Borromean windows of AABC and its parts, in hollow wells

Particles move in the three-dimensional continuum at zero total momentum, with H = Σkᵢpᵢ² + gΣxᵢⱼ v(rᵢⱼ), p = −i∇ and v(r) = −r² exp(−r). Here k = ħ²/2m is 1/3 for A, 1 for B and 1 for C, and x is 0.25 for AA, 1 for AB, 0.85 for AC and 0.75 for BC. Like particles are bosons. For AAB, AAC, ABC and AABC, numbered as written, bound the critical g above which H has negative spectrum. Which can be bound while none of their parts is?

Bounds are rounded outwards (lower ones down, upper ones up), which can only narrow a proved window. The table's ratios come from the printed bounds, and are also rounded outwards.

Counting nodes at zero energy shows that p² + gv first binds at g₀ ∈ [0.21685, 0.21686]. So a pair binds at g₀(kᵢ + kⱼ)/x, which is in [0.5782, 0.5783] for AA, [0.2891, 0.2892] for AB, [0.3401, 0.3402] for AC and [0.5782, 0.5783] for BC.
If the kinetic energy T is at least Σaᵢⱼpᵢⱼ², with each pᵢⱼ conjugate to rᵢⱼ, then H ≥ 0 for g ≤ g₀ min(a/x). The naive shares (kᵢ + kⱼ)/(number of bodies − 1) drop each pair's overall motion, and Hall and Post's (kᵢ + kⱼ)(mᵢ + mⱼ)/Σm do not. Better still, take a simplex with squared edges Dᵢⱼ, put (Dⱼₗ − Dᵢₗ)/2Dᵢⱼ of each spectator's pₗ into pᵢⱼ, match T whenever pᵢ = −pⱼ and the rest vanish, and tune D until a is nearly proportional to x. Shares and their equations are exact rationals, used unrounded, and decimals of a/x are rounded down. In the other direction, a trial state has negative energy above g = ⟨T⟩/⟨−Σxv⟩.

AAB. For AA and AB, the naive a/x = (4/3, 2/3) gives 0.1445, and Hall and Post's (16/7, 16/21) gives 0.1652. Edges D₁₂ = 12 and D₁₃ = 13 give p₁₂ = (p₁ − p₂)/2 and p₁₃ = (p₁ − p₃)/2 + (1/26)p₂. Matching needs
a₁₂ + (72/169) a₁₃ = 2/3
(1/4) a₁₂ + (218/169) a₁₃ = 4/3
so T = (37/150) p₁₂² + (1183/1200) (p₁₃² + p₂₃²). Now a/x ≥ (0.9866, 0.9858), and nothing binds up to 0.2137. A Gaussian with ⟨r²⟩ ≈ (52.5, 56.6) has ⟨T⟩ ≤ 0.08901 and ⟨Σxv⟩ ≤ −0.2862, so its energy is negative from g = 0.3111.

AAC. For AA and AC, the naive a/x = (4/3, 0.7843) gives 0.1700, and Hall and Post's (16/7, 0.8963) gives 0.1943. Edges D₁₂ = 8 and D₁₃ = 9 give p₁₂ = (p₁ − p₂)/2 and p₁₃ = (p₁ − p₃)/2 + (1/18)p₂. Matching needs
a₁₂ + (32/81) a₁₃ = 2/3
(1/4) a₁₂ + (106/81) a₁₃ = 4/3
so T = (2/7) p₁₂² + (27/28) (p₁₃² + p₂₃²). Now a/x ≥ (8/7, 1.134), and nothing binds up to 0.2459. A Gaussian with ⟨r²⟩ ≈ (51.1, 56.9) has ⟨T⟩ ≤ 0.08881 and ⟨Σxv⟩ ≤ −0.2478, so its energy is negative from g = 0.3584.

ABC. For AB, AC and BC, the naive a/x = (2/3, 0.7843, 4/3) gives 0.1445, and Hall and Post's (16/15, 1.254, 16/15) gives 0.2313. Edges D₁₂ = 28, D₁₃ = 35 and D₂₃ = 47 give p₁₂ = (p₁ − p₂)/2 + (3/14)p₃, p₁₃ = (p₁ − p₃)/2 + (19/70)p₂ and p₂₃ = (p₂ − p₃)/2 + (7/94)p₁. Matching needs
a₁₂ + 0.0522 a₁₃ + 0.1811 a₂₃ ≈ 1.333
(4/49) a₁₂ + a₁₃ + 0.3300 a₂₃ ≈ 1.333
(25/49) a₁₂ + 0.5951 a₁₃ + a₂₃ ≈ 2
so T ≈ 1.129 p₁₂² + 0.9597 p₁₃² + 0.8530 p₂₃². Now a/x ≥ (1.128, 1.129, 1.137), and nothing binds up to 0.2446. A Gaussian with ⟨r²⟩ ≈ (49.0, 56.1, 76.5) has ⟨T⟩ ≤ 0.1156 and ⟨Σxv⟩ ≤ −0.3222, so its energy is negative from g = 0.3588.

AABC. For AA, AB, AC and BC, the naive a/x = (8/9, 4/9, 0.5228, 8/9) gives 0.0963, and Hall and Post's (2, 2/3, 0.7843, 2/3) gives 0.1445. Edges D₁₂ = 49, D₁₃ = 59, D₁₄ = 69 and D₃₄ = 87 give p₁₂ = (p₁ − p₂)/2, p₁₃ = (p₁ − p₃)/2 + (5/59)p₂ + (9/59)p₄, p₁₄ = (p₁ − p₄)/2 + (10/69)p₂ + (14/69)p₃ and p₃₄ = (p₃ − p₄)/2 + (5/87)(p₁ + p₂). Matching needs
a₁₂ + 0.3449 a₁₃ + 0.2522 a₁₄ ≈ 0.6667
(1/4) a₁₂ + 1.3419 a₁₃ + 0.0916 a₁₄ + 0.1958 a₃₄ ≈ 1.333
(1/4) a₁₂ + 0.1253 a₁₃ + 1.4159 a₁₄ + 0.3108 a₃₄ ≈ 1.333
0.8516 a₁₃ + 0.9881 a₁₄ + a₃₄ ≈ 2
so T ≈ 0.2089 p₁₂² + 0.8173 (p₁₃² + p₂₃²) + 0.6975 (p₁₄² + p₂₄²) + 0.6147 p₃₄². Now a/x ≥ (0.8356, 0.8173, 0.8206, 0.8195), and nothing binds up to 0.1772. A Gaussian with ⟨r²⟩ ≈ (43.9, 52.5, 58.8, 74.2) has ⟨T⟩ ≤ 0.1530 and ⟨Σxv⟩ ≤ −0.5895, so its energy is negative from g = 0.2596.

Sums of correlated Gaussians (their number and time in brackets) give upper bounds. The last column is the critical g relative to the g at which one of the cluster's pairs first binds, so it is at most 1.
cluster | critical g ≥ | ≤, small basis | ≤, large basis | ratio
AAB | 0.2137 | 0.2535 (8, 0.1 s) | 0.2524 (32, 1.1 s) | [0.738, 0.874]
AAC | 0.2459 | 0.2930 (8, 0.1 s) | 0.2918 (32, 1.1 s) | [0.722, 0.858]
ABC | 0.2446 | 0.2906 (8, 0.08 s) | 0.2860 (32, 0.5 s) | [0.845, 0.990]
AABC | 0.1772 | 0.2246 (10, 0.2 s) | 0.2230 (48, 5.2 s) | [0.612, 0.772]
AAB is bound with no bound part for 0.2524 < g ≤ 0.2891. AAC is bound with no bound part for 0.2918 < g ≤ 0.3401. ABC is bound with no bound part for 0.2860 < g ≤ 0.2891. AABC has negative spectrum before any pair does, but AAB is only excluded up to 0.2137, so which of them binds first is undecided.